Metropolis dynamics of the Lifson–Roig helix–coil model

Each residue of an infinite chain is coil (c) or helical (h). A configuration's weight has a factor 3/2 for each h between two h's and 1/2 for each h that is next to a c. Each site flips at the rate min(1, new weight/old weight). Bound the generator's gap Δ in equilibrium.

All bounds are rounded outwards (lower ones down, upper ones up), and the certificate's g − Σa is rounded down. The percentage width comes from the printed bounds, as does the percentage after “at least”, which is rounded down.

Minus the generator is H = Σhᵢ, where hᵢ flips site i (the dot), and is a projector times the sum g of its two rates:
context | c → h | h → c | g
cc·cc cc·ch cc·hc ch·cc ch·ch hc·cc hc·ch hc·hc | 1/2 | 1 | 3/2
cc·hh ch·hc hc·hh hh·cc hh·ch | 1 | 2/3 | 5/3
ch·hh hh·hc | 1 | 2/9 | 11/9
hh·hh | 1 | 2/27 | 29/27

Path coupling gives Δ ≥ κ if a one-site difference between two copies always heals faster, by κ, than it spreads. It spreads to a neighbour at the difference of that neighbour's two flip rates. The worst contexts, one for each net rate:
context | healing rate | spreading rates at offsets −2,−1,1,2 | net
ccch·hhcc | 11/9 | 1/2, 1/3, 7/9, 1/3 | −13/18
cchh·hhhh | 29/27 | 1/3, 7/9, 16/27, 4/27 | −7/9
chhh·hhhc | 29/27 | 4/9, 16/27, 16/27, 4/9 | −1
cchh·hhhc | 29/27 | 1/3, 7/9, 16/27, 4/9 | −29/27
cchh·hhcc | 29/27 | 1/3, 7/9, 7/9, 1/3 | −31/27
So it fails.

On 2 free sites (in parentheses) between fixed ones, the slowest blocks of H are
cc(cc,ch,hc,hh)hc (and 3 more with this spectrum): [[6,−3,−3,0], [−6,12,0,−6], [−6,0,12,−6], [0,−4,−4,8]]/6, characteristic polynomial x(x − 2)(3x² − 13x + 11), eigenvalues 0, (13 − √37)/6, 2, (13 + √37)/6
ch(cc,ch,hc,hh)hc: [[18,−9,−9,0], [−18,36,0,−18], [−18,0,36,−18], [0,−4,−4,8]]/18, characteristic polynomial x(x − 2)(9x² − 31x + 17), eigenvalues 0, (31 − √349)/18, 2, (31 + √349)/18
ch(cc,ch,hc,hh)hh (and 1 more with this spectrum): [[81,−54,−27,0], [−36,90,0,−54], [−54,0,108,−54], [0,−12,−4,16]]/54, characteristic polynomial x(162x³ − 885x² + 1442x − 663), eigenvalues 0, 0.779, 1.86, 2.82
hh(cc,ch,hc,hh)hh: [[54,−27,−27,0], [−18,45,0,−27], [−18,0,45,−27], [0,−2,−2,4]]/27, characteristic polynomial x(3x − 5)(81x² − 309x + 194), eigenvalues 0, 0.792, 5/3, 3.02

On 3 free sites, the slowest blocks of H are
ch(ccc,cch,chc,chh,hcc,hch,hhc,hhh)hc: [[81,−27,−27,0,−27,0,0,0], [−54,135,0,−54,0,−27,0,0], [−54,0,162,−54,0,0,−54,0], [0,−36,−36,126,0,0,0,−54], [−54,0,0,0,135,−27,−54,0], [0,−54,0,0,−54,162,0,−54], [0,0,−36,0,−36,0,126,−54], [0,0,0,−12,0,−4,−12,28]]/54, characteristic polynomial x(6x² − 29x + 31)(324x⁵ − 4164x⁴ + 19913x³ − 43584x² + 42471x − 13664), eigenvalues 0, 0.610, (29 − √97)/12, 1.97, 2.17, …
ch(ccc,cch,chc,chh,hcc,hch,hhc,hhh)hh (and 1 more with this spectrum): [[108,−54,−27,0,−27,0,0,0], [−36,117,0,−54,0,−27,0,0], [−54,0,162,−54,0,0,−54,0], [0,−36,−12,102,0,0,0,−54], [−54,0,0,0,162,−54,−54,0], [0,−54,0,0,−36,144,0,−54], [0,0,−36,0,−36,0,126,−54], [0,0,0,−12,0,−4,−4,20]]/54, eigenvalues 0, 0.632, 1.47, 1.95, 2.22, …

A short certificate, checked exactly, is M = 0.5{h₁,h₂} + 0.5{h₂,h₃} + {h₁,h₃} + ΣᵢΣ_P aᵢ(P) g(P) Pᵢ ≥ 0, where h = Σg(P) P, with one projector P for each context:
context | g | a₁, a₂, a₃ | g − Σa
cc·cc | 3/2 | −0.1, 1.4, −0.13 | 0.33
cc·ch | 3/2 | 0.05, 1.3, −0.18 | 0.33
cc·hc | 3/2 | 0.95, −0.15, 0.37 | 0.33
cc·hh | 5/3 | 0.42, 0.45, 0.46 | 0.336
ch·cc | 3/2 | 0.4, −0.2, 0.97 | 0.33
ch·ch | 3/2 | 0.29, −0.1, 0.98 | 0.33
ch·hc | 5/3 | 0.8, −0.28, 0.81 | 0.336
ch·hh | 11/9 | 0.35, 0.05, 0.49 | 0.332
hc·cc | 3/2 | −0.15, 1.3, 0.02 | 0.33
hc·ch | 3/2 | 0.05, 1, 0.12 | 0.33
hc·hc | 3/2 | 1, −0.1, 0.27 | 0.33
hc·hh | 5/3 | 0.42, 0.53, 0.38 | 0.336
hh·cc | 5/3 | 0.45, 0.45, 0.43 | 0.336
hh·ch | 5/3 | 0.38, 0.53, 0.42 | 0.336
hh·hc | 11/9 | 0.48, 0.06, 0.35 | 0.332
hh·hh | 29/27 | 0.22, 0.3, 0.22 | 0.334
The anticommutators have total weight 1 at each distance up to 2, as in H², and farther terms commute and have products ≥ 0. So the translates of M add up to at most H² − 0.33H, and Δ ≥ 0.33.

The transfer matrix on cc, ch, hc, hh is [[2,2,0,0], [0,0,1,1], [2,2,0,0], [0,0,1,3]]/2. From x(x − 1)(2x² − 3x − 1) = 0 its top eigenvalue is (3 + √17)/4, with left vector (1, 1, 0.7808, 1.781) and right (1, 0.7808, 1, 1.781). Unrounded, these give P(ccc) = 0.09796, P(cch) = 0.07648, P(chc) = 0.04898, P(chh) = 0.08722, P(hcc) = 0.07648, P(hch) = 0.05971, P(hhc) = 0.08722, P(hhh) = 0.46595.

Upper bounds. A test function Σₓe^(ikx)uₓ gives Δ ≤ f/S, its Dirichlet form over its variance, per site. Below, [w] is 1 where the string w occurs and 0 elsewhere. For u = [hh] at k = 0, f sums probability × rate × |change|² over one direction of each move that contributes: c(h→c)hc 0.01375 × 1 × 1; c(h→c)hh 0.07347 × 2/3 × 1; ch(h→c)c 0.01375 × 1 × 1; ch(h→c)hc 0.01158 × 2/3 × 4; ch(h→c)hh 0.06188 × 2/9 × 4; hh(h→c)c 0.07347 × 2/3 × 1; hh(h→c)hc 0.06188 × 2/9 × 4; hh(h→c)hh 0.3306 × 2/27 × 4. S is the Fourier sum of the covariances at all distances, and both come from unrounded values. The best few distinct bounds from each length of string, with k the best multiple of π/2 or π/3 for each u:
u | mean | covariance at distance 0, 1, … | k | S | f | Δ ≤
[c] | 0.311 | 0.214, 0.0779, 0.0504 | 0 | 0.596 | 0.234 | 0.393
[cc] | 0.174 | 0.144, 0.0675, 0.0246 | 0 | 0.399 | 0.321 | 0.805
[hh] | 0.553 | 0.247, 0.160, 0.0865 | 0 | 0.9637 | 0.3643 | 0.379
[ccc] | 0.0980 | 0.0884, 0.0454, 0.0213 | 0 | 0.260 | 0.315 | 1.22
[hhh] | 0.466 | 0.249, 0.175, 0.113 | 0 | 1.108 | 0.4361 | 0.394
[hhhh] | 0.392 | 0.238, 0.177, 0.124, 0.0805 | 0 | 1.201 | 0.5185 | 0.432
Optimizing u on 3, 4, 5, 7, 9 sites (4, 8, 16, 64, 256 parameters, 0.5 s) gives Δ ≤ 0.3498, 0.34857, 0.34856, 0.34855, 0.34855 at k = 0.

Lower bounds. Let εₘ be the least nonzero level of m consecutive terms with the worst fixed boundary. Terms more than 2 apart commute, so their products are ≥ 0, and ‖h‖ ≤ 5/3. Squaring the block and adding its translates, as Knabe did, then gives Δ ≥ (mεₘ − 2² × 5/3)/(m − 2), which no length below makes positive. More flexibly, a semidefinite program makes Σᵢⱼhᵢhⱼ/(m − |i − j|) − γΣhᵢ/m + Y⊗1 − 1⊗Y ≥ 0 on the block, where Y acts on the excited states of m − 1 terms, within each class of strings that they connect. Over all translates Y cancels and only distant products are missing, so H² ≥ γH and Δ ≥ γ.
m | largest matrix | εₘ ≥ | that boundary | unknowns in Y | γ | seconds
3 | 8 | 0.6104 | ch…hc | 96 | 0.3433 | 0.05
4 | 16 | 0.5290 | ch…hc | 448 | 0.34780 | 0.1
5 | 32 | 0.4860 | ch…hc | 1920 | 0.34814 | 2
6 | 64 | 0.4567 | ch…hc | – | not run | 0.02
7 | 128 | 0.4362 | ch…hc | – | not run | 0.1
8 | 256 | 0.4212 | ch…hc | – | not run | 0.5

What mattered at m = 5. Each version of that inequality is limited by a worst block state (uncertified), whose products at distance 0, 1, … add up to about the best γ, in units of its energy. With Y = 0 it has 14.8, 21.6, 27.2, 21.6, 14.8% of its energy on successive terms, whereas Y forces equal shares.
version | % of its energy in the leading contexts | products by distance | γ
Y = 0 | hh·hh: 20, ch·hh: 15, hh·hc: 15, hc·hh: 10, the rest: 40 | 1.387, −0.850, −0.364, 0.002, 0.0001 | 0.173
no products beyond distance 2 | hh·hh: 37, hc·hh: 9, hh·ch: 9, ch·hh: 8, the rest: 37 | 1.353, −0.715, −0.294 | 0.3441
full | hh·hh: 34, ch·hh: 9, hh·hc: 9, hc·hh: 9, the rest: 39 | 1.365, −0.722, −0.297, 0.003, ≈0 | 0.34814

So 0.34814 ≤ Δ ≤ 0.34855, a width of 0.12% of the upper bound. The level ε₈ exceeds Δ by at least 20%.